The second [3,1]D° level of four electrons on a many-valley donor of charge 6, by projecting the repulsion

In an isotropic effective-mass model, four electrons with spin and valley labels are bound to a fixed charge Z = 6. In the continuum and in effective hartree, H = Σᵢ(pᵢ²/2 − 6/rᵢ) + Σᵢ<ⱼ 1/rᵢⱼ. The sector [3,1]D° has an orbital function of Young symmetry [3,1] (three electrons can share an orbital, but not four), L = 2 and odd parity, with multiplets at E₁ ≤ E₂ ≤ …. Enclose E₂.

Bounds and ranges are rounded outwards (lower ends down, upper ends up), with the blocks' levels rounded down. The shares kept and each step's gap come from the printed numbers.

Without repulsion the orbitals lie at −18/n², and [3,1]D° begins with 1s²2p3d (two levels) at −42.5; 1s²2p4d (two levels) at −41.625. So E₂ ≥ −42.5. As Z → ∞ the second level becomes 1s²2p3d. The hydrogenic Slater integrals of 1s²2p3d, in units of Z, are F⁰ = 5/8 for 1s²; F⁰ = 59/243, G¹ = 112/2187 for 1s2p; F⁰ = 1819/16384, G² = 81/65536 for 1s3d; F⁰ = 207677/1953125, F² = 14502/390625, G¹ = 0.03737, G³ = 0.02180 for 2p3d.

For a projector P on pair functions, Cauchy–Schwarz gives 1/r₁₂ ≥ P(P r₁₂ P)⁻¹P (Bazley). With a single function this replaces ⟨1/r₁₂⟩ by 1/⟨r₁₂⟩. At Z = 6 the six pairs of 1s²2p3d [3,1]D° are:
pair | number | ⟨1/r₁₂⟩ | ⟨r₁₂⟩ | share kept
1s² [2]S | 1 | F⁰ = 3.750 | 0.3646 | 73%
1s2p [1,1]P° | 0.0150 | F⁰ − G¹/3 = 1.354 | 0.8969 | 82%
1s2p [2]P° | 1.9850 | F⁰ + G¹/3 = 1.559 | 0.8514 | 75%
1s3d [1,1]D | 1.2279 | F⁰ − G²/5 = 0.6647 | 1.769 | 85%
1s3d [2]D | 0.7721 | F⁰ + G²/5 = 0.6676 | 1.768 | 85%
2p3d [1,1]D° | 0.7571 | F⁰ − F²/5 + G¹/5 − 3G³/35 = 0.6271 | 1.885 | 85%
2p3d [2]D° | 0.2429 | F⁰ − F²/5 − G¹/5 + 3G³/35 = 0.5598 | 2.025 | 88%
Summed over pairs, that keeps 6.74 of a repulsion of 8.81.

Let P cover all pairs from 1s, 2p, 3d, so that an electron outside this set feels no repulsion. Lower all omitted orbitals of each l to the first of them, written for instance ≥4d (Fox). This comparison Hamiltonian splits into blocks. The inner block, with all four in the set, has 17 states, starting at −35.847 and −35.740. The others have infinitely degenerate levels. Here are the lowest few, one for each symmetry of the core, which is named by its largest component:
1s²2p [2,1]P° + ≥4d: −35.483 − 18/16 ≥ −36.608
1s²2p [3]P° + ≥4d: −35.393 − 18/16 ≥ −36.518
1s² [2]S + ≥3p, ≥4d: −33.248 − 18/9 − 18/16 ≥ −36.373
1s²3d [2,1]D + ≥3p: −34.116 − 18/9 ≥ −36.116
The first undercuts −35.740, so E₂ ≥ −36.608.

Next we add hydrogenic shells or compact orbitals r^(l+j) exp(−12r), j = 0, 1, …, whose one-electron levels are also replaced by lower bounds. Compact (1,1) means one s and one p in all. At each step E₂ lies above the lesser of the two block columns, and below full CI in the same orbitals, all verified in interval arithmetic. Gaps are relative to 7.629, the best CI energy's rise above −42.5, and times leave out the integrals and the other moves.
step | added | states | inner block's second level | lowest other block | CI | gap | seconds | other moves tried, and their gaps
1 | 1s, 2p, 3d | 17 | −35.740 | [2,1]P° + ≥4d at −36.608 | −33.696 | 38% | 0.1 | –
2 | 3p, 4d–5d | 512 | −35.903 | [2,1]P° + ≥6d at −35.957 | −34.667 | 17% | 0.3 | compact (1,1): 29%
3 | compact (1,1) | 1134 | −35.340 | [2,1]P° + ≥6d at −35.394 | −34.740 | 8.6% | 0.3 | 6d: 16%
4 | compact (2,2,1) | 3736 | −35.129 | [2,1]P° + ≥6d at −35.187 | −34.819 | 4.8% | 1 | 6d: 7.9%
5 | compact (3,3,2,1) | 13598 | −35.042 | [2,1]P° + ≥6d at −35.106 | −34.854 | 3.3% | 4.1 | 6d: 4.1%
6 | 6d | 19368 | −35.042 | [2,1]P° + ≥7d at −34.974 | −34.855 | 2.5% | 4.5 | compact (5,4,3,2): 2.6%
7 | compact (5,4,3,2) | 51472 | −35.000 | [2,1]P° + ≥7d at −34.935 | −34.871 | 1.7% | 15 | 4p, 7d: 2.2%; 4f: 2.3%
Step 2 moves the limiting block's ≥4d to ≥6d, worth 18(1/16 − 1/36) = 0.625, and the bound, now set by [2,1]P° + ≥6d, gains 0.651. Step 6 moves the limiting block's ≥6d to ≥7d, worth 18(1/36 − 1/49) = 0.133, and the bound, now set by the inner block, gains 0.064. Thus −35.000 ≤ E₂ ≤ −34.871, from step 7.

These diagnostics are uncertified, and use unrounded values. The last CI state's repulsion of 6.40 comes mainly from the pair symmetries below. The fourth column is the share that the projection misses in each step's own CI state. The last is how far the second inner level, whichever state that then is, falls if this symmetry's repulsion is dropped.
symmetry | pairs | repulsion | missed at steps 1–7 | fall
[2]S | 1.00 | 3.44 | 27%, 26%, 6.4%, 3.0%, 2.1%, 2.1%, 1.7% | 3.54
[2]P° | 1.97 | 1.90 | 24%, 7.8%, 4.9%, 2.5%, 1.3%, 1.2%, 0.81% | 2.26
[1,1]D | 1.21 | 0.437 | 15%, 0.79%, 0.72%, 0.65%, 0.55%, 0.54%, 0.46% | 0.158
[2]D | 0.79 | 0.268 | 15%, 0.65%, 0.61%, 0.56%, 0.48%, 0.48%, 0.42% | 0.387
[1,1]D° | 0.76 | 0.249 | 15%, 4.3%, 4.2%, 4.1%, 3.9%, 3.9%, 3.8% | 0.0777
[2]D° | 0.24 | 0.0765 | 12%, 3.4%, 3.3%, 3.2%, 3.0%, 3.0%, 2.9% | 0.0524
In all 0.088 is missed, 66% of it in [2]S pairs, against a last gap of 0.129. Traces aside, the CI state (in brackets, the inner block's) has 1.999 (1.999) s, 1.001 (1.001) p and 1.000 (1.000) d electrons, and in unscreened orbitals it includes 38% (37%) 1s²2p4d, 37% (42%) 1s²2p3d, 12% (9.4%) 1s²3p3d and 11% (7.3%) 1s²3p4d.

A core with L = 0 and even parity can't couple with a free electron to D°. The [3,1]D° continuum starts at the lowest [2,1]P° level of three electrons, which a separate calculation puts in [−34.49, −34.48]. So E₂ is bound by 0.38 to 0.52. Step 7's other eigenvalues put E₁ in [−35.108, −34.994]. With the inner block's next level in place of its second, the best step gives only E₃ ≥ −34.935, which proves no gap above E₂.

Beyond first order, Δ = E₂ + (85/72)Z² − 1.46795Z lies in [−1.308, −1.178]. Projection and CI at other charges give:
Z = 4 (1s, 2p–4p, 3d–7d, 4f + 14 compact): E₂ in [−14.345, −14.207], Δ in [−1.328, −1.189]
Z = 10 (1s, 2p–3p, 3d–5d + 14 compact): E₂ in [−104.839, −104.520], Δ in [−1.463, −1.143]